16 spin-polarized electrons on Haldane's sphere at 2l = 32 with softened Coulomb repulsion in graphene's n = 1 level

N = 16 spin-polarized electrons share the 33 orbitals of one Landau level on a sphere, a finite shell with l = 16. That is one flux quantum below the value 2l = 2 N + 1 of the anti-Pfaffian ν = 1/2 state. With n_m the number of pairs of angular momentum 2l − m (m odd), and Haldane's pseudopotentials V_m as coefficients,
H = 0.2506 n₁ + 0.216 n₃ + 0.1924 n₅ + 0.1756 n₇ + 0.1632 n₉ + 0.1537 n₁₁ + 0.1463 n₁₃ + 0.1405 n₁₅ + 0.1358 n₁₇ + 0.132 n₁₉ + 0.129 n₂₁ + 0.1266 n₂₃ + 0.1248 n₂₅ + 0.1234 n₂₇ + 0.1225 n₂₉ + 0.122 n₃₁.
These are the rounded values for 1/√(r² + 9) (in units of e²/εℓ) in graphene's n = 1 level (equal parts of n = 0 and n = 1), with r the chord in magnetic lengths ℓ and radius √(31/2). There is no neutralizing background. Bound the ground-state energy E.

Bounds are rounded outwards (lower ones down, upper ones up), and the certificate's constant down. Gaps come from the printed numbers.

The 16 numbers n_m ≥ 0 sum to 120. Spread evenly over the pair states they give 20.584, the mean energy of all 1.2×10⁹ states. The occupations 110000001111111100000000011111100 of the L_z orbitals give E ≤ 20.231. An unrestricted determinant (0.8 s) gives E ≤ 20.208. Gaps to the best upper bound are given as shares of the 0.376 gained below that mean.

Minimizing ⟨H⟩ over mean n_m, under conditions that every state obeys, bounds E from below. The rank-k density multipole has the square G_k = 16 + 2 Σ R_k(m) n_m ≥ 0, where the 6j symbol in R_k(m) = 33(−1)^m{16 16 32−m; 16 16 k} makes it a polynomial in x = (32 − m)(33 − m)/544 − 1: R₁ = x, R₂ = (1632 x² + 3 x − 544)/1085.
With G₁ alone, the minimum 19.023 has n₉ ≈ 60.98 and n₁₁ ≈ 59.02, where R₁ ≈ 0.015, −0.151 and G₁ = 0. Dually, with rounded multipliers, every V_m ≥ 0.1623 + 0.0574 R₁, and Σ R_k n_m ≥ −8, so E ≥ 120·0.1623 − 8·0.0574 ≥ 19.016.
With G₁ and G₂ alone, the minimum 19.808 has n₅ ≈ 18.47, n₇ ≈ 72.16 and n₃₁ ≈ 29.37, where R₂ ≈ −0.272, −0.444, 0.989 and G₁ = G₂ = 0. Dually, again with rounded multipliers, every V_m ≥ 0.1709 + 0.0688 R₁ + 0.0198 R₂, so E ≥ 120·0.1709 − 8·0.0886 ≥ 19.799.
With G₁, …, G₃ alone, the minimum 20.064 has n₃ ≈ 14.39, n₅ ≈ 48.41, n₁₇ ≈ 24.16 and n₁₉ ≈ 33.04, where R₃ ≈ −0.360, −0.441, 0.405, 0.265 and G₁ = G₂ = G₃ = 0.
With G₁, …, G₄ alone, the minimum 20.102 has n₃ ≈ 30.62, n₅ ≈ 18.94, n₁₃ ≈ 45.37, n₁₉ ≈ 14.89 and n₃₁ ≈ 10.18, where R₄ ≈ −0.421, −0.109, 0.078, −0.431, 0.963 and G₁ = G₂ = G₃ = G₄ = 0.
Each row gives the bound, and the multipole that its minimum violates most, both from unrounded n_m.
conditions | E ≥ | gap | worst multipole | time
G_k, k ≤ 1 | 19.023 | 315% | G₂ = −100 | <1 ms
G_k, k ≤ 2 | 19.808 | 106% | G₃ = −98 | <1 ms
G_k, k ≤ 3 | 20.064 | 38% | G₄ = −53 | 1 ms
G_k, k ≤ 4 | 20.102 | 28% | G₁₅ = −34 | 2 ms
G_k, k ≤ 5 | 20.107 | 27% | G₁₃ = −27 | 2 ms
G_k, k ≤ 6 | 20.107 | 27% | G₁₃ = −23 | 3 ms
G_k, k ≤ 8 | 20.107 | 27% | G₁₃ = −23 | 4 ms
G_k, k ≤ 10 | 20.107 | 27% | G₁₃ = −23 | 5 ms
G_k, k ≤ 12 | 20.107 | 27% | G₁₃ = −23 | 9 ms
G_k, k ≤ 16 | 20.108 | 27% | G₂₄ = −4.9 | 20 ms
G_k, k ≤ 20 | 20.108 | 27% | G₂₄ = −4.9 | 40 ms
G_k, k ≤ 28 | 20.108 | 27% | all ≥ 0 | 50 ms
Onsager's choice, subtracting the potential's own multipole expansion, gives 20.104 (gap 28%).

A rounded certificate for the full linear program subtracts
0.03671 G₁ + 0.0135 G₂ + 0.00426 G₃ + 0.00108 G₄ + 0.00017 G₅ + 0.00001 G₉ + 0.00004 G₁₂ + 0.00005 G₁₃ + 0.00001 G₁₄ + 0.00003 G₁₆ + 0.00001 G₂₄ + 0.00003 G₂₆
from H, leaving the constant −0.894400 and pair energies ≥ 0.175016. So E ≥ 120·0.175016 − 0.894400 ≥ 20.107. The best trial state's excess of 0.101 over that sits, by unrounded values, in G₁ (34%), G₂ (34%), G₃ (18%), G₄ (7%) and G₅ (4%), with the other 3% in smaller terms. The unrounded certificate, which isn't printed, proves the stronger 20.108.

For cubic O, O†O + OO† has no three-body part, so it constrains the n_m too. Its positivity for O = a†a†a† (T1: 43 blocks up to 6×6, 0.1 s) gives 20.117 (gap 24%). Adding O = a†a†a (T2: 47 blocks up to 16×16, 0.3 s) gives 20.127 (gap 22%). In all, 20.127 ≤ E ≤ 20.208, with the lower bound from the run with T2, whose own certificate isn't printed.

The mean n_m for m ≤ 19 at each optimum, and the structure factor from all the unrounded n_m (uncertified):
m | x | spread evenly | linear program | + T1, T2 | best trial
1 | 0.82 | 14.32 | 1.04 | 6.33 | 9.67
3 | 0.60 | 13.41 | 31.22 | 18.17 | 13.09
5 | 0.39 | 12.50 | 11.65 | 13.30 | 14.43
7 | 0.19 | 11.59 | 0 | 12.18 | 14.11
9 | 0.01 | 10.68 | 7.82 | 11.62 | 11.50
11 | −0.15 | 9.77 | 17.54 | 10.11 | 8.68
13 | −0.30 | 8.86 | 21.27 | 8.32 | 7.27
15 | −0.44 | 7.95 | 2.68 | 7.08 | 7.23
17 | −0.56 | 7.05 | 0 | 6.73 | 7.54
19 | −0.67 | 6.14 | 0.21 | 6.73 | 7.37
G_k/16 for k = 1, …, 12, linear program: 0, 0, 0, 0, 0, 0.67, 3.94, 1.56, 0, 1.42, 0, 0.
+ T1, T2: 0.00, 0.01, 0.07, 0.33, 1.07, 0.81, 1.27, 1.10, 0.85, 0.66, 0.51, 0.42.
Best trial: 0.06, 0.16, 0.27, 0.39, 1.31, 0.60, 0.68, 0.72, 0.73, 0.65, 0.63, 0.60.

Adding ⟨H⟩ ≤ 20.208 and extremizing each quantity proves that every ground state has 4.79 ≤ ⟨n₁⟩ ≤ 14.65, 5.07 ≤ ⟨n₃⟩ ≤ 23.70, 0.57 ≤ ⟨G₅⟩ ≤ 33.41 and G₁ ≤ 2.28. As L(L + 1) = 272 G₁, its angular momentum is L ≤ 24, out of a possible 136.